Temple and Schur bounds for Mn₄ as a cubane

All 4 sites are Mn²⁺ (s = 5/2). H = Σ J Sᵢ·Sⱼ over 6 bonds (model values, cm⁻¹):
J = 4 on 1–4, 2–3, 3–4
J = 3 on 1–2, 1–3, 2–4
Bound E(S), the lowest energy of total spin S, and find the ground state's spin.

Bounds are rounded outwards (lower ones down, upper ones up), and the squared elements w and the terms of Schur's sum are rounded up. Errors and differences come from the printed numbers.

With S(…) summing spins, H is H₀ = 3 S₁·S₃ + 4 S(1,3)·S₄ + 3 S(1,3,4)·S₂ plus V = S₂·S₃. If S(1,3) and S(1,3,4) have spins a and b, H₀ has Kambe's levels ε = −0.5 a(a+1) + 0.5 b(b+1) + 1.5 S(S+1) − 56.875. Also S₂·S₃ ≥ −(5/2)×(5/2 + 1) = −8.75.

By Weyl, a sector's nth level is at least its nth ε − 8.75; ρ is this bound for n = 2. Its first Kambe state has ⟨H⟩ = η ≥ E, where each bond of V adds J × projection factors × the dot product of the groups it joins. V's squared elements w to other states follow from 6j symbols, and only nonzero ones are listed. Temple gives E ≥ η − Σw/(ρ − η) if η < ρ. The Schur complement gives E ≥ L if L < ρ and Σ w/(ε − 8.75 − L) ≤ η − L.

S = 0, 6 multiplets: (a, b) = (5, 5/2) at ε = −67.5, (4, 5/2) at −62.5, (3, 5/2) at −58.5, (2, 5/2) at −55.5, …
  η = −67.5 + 1×(6/7)×(−35/4) = −75, and ρ = −71.25.
  To (4, 5/2) at −62.5: w < 1.91
  Temple: E ≥ −75 − 1.91/3.75 ≥ −75.510.
  Schur: L = −75.455 works, as 1.91/4.205 ≤ 0.4543 ≤ 0.455.

S = 1, 15 multiplets: (a, b) = (5, 5/2) at ε = −64.5, (4, 3/2) at −62, (5, 7/2) at −61, (4, 5/2) at −59.5, …
  η = −64.5 + 1×(6/7)×(−31/4) = −498/7, between −71.14286 and −71.14285, and ρ = −70.75.
  To (4, 3/2) at −62: w < 1.426
  To (5, 7/2) at −61: w < 0.76531
  To (4, 5/2) at −59.5: w < 1.4982
  To (4, 7/2) at −56: w < 0.0094483
  Temple: E ≥ −71.14286 − 3.6989583/0.39285 ≥ −80.559, worse than Weyl's −73.25.
  Schur: L = −72.555 works, as 1.426/1.805 + 0.76531/2.805 + 1.4982/4.305 + 0.0094483/7.805 ≤ 0.79003 + 0.27284 + 0.34802 + 0.00122 = 1.41211 ≤ 1.41214.

Diagonalization certifies −75.26242 ≤ E(0) ≤ −75.26241. Errors from that upper end, relative to η − E ≈ −75 + 75.26241 = 0.26241, with Schur and Ritz keeping the lowest Kambe states exactly:
  Weyl: ≥ −76.25 (376%)
  Temple: ≥ −75.510 (94%)
  1 state: ≥ −75.455 (73%), ≤ −75 (100%)
  2 states: ≥ −75.274 (4.4%), ≤ −75.246 (6.3%)
  3 states: ≥ −75.26294 (0.20%), ≤ −75.26159 (0.31%)
  5 states: ≥ −75.26243 (<0.01%), ≤ −75.26241 (<0.01%)
Second-order perturbation theory, −75 − 1.91/5 ≈ −75.382, is too low by 46% of η − E.

For other spins Weyl gives E(2) ≥ −67.25 from (5, 5/2), E(3) ≥ −58.25 from (5, 5/2), E(4) ≥ −46.25 from (5, 5/2), and no less for the rest. So S = 0 is lowest, by between −72.555 + 75.26241 = 2.70741 and −71.14285 + 75.26242 = 4.11957 cm⁻¹.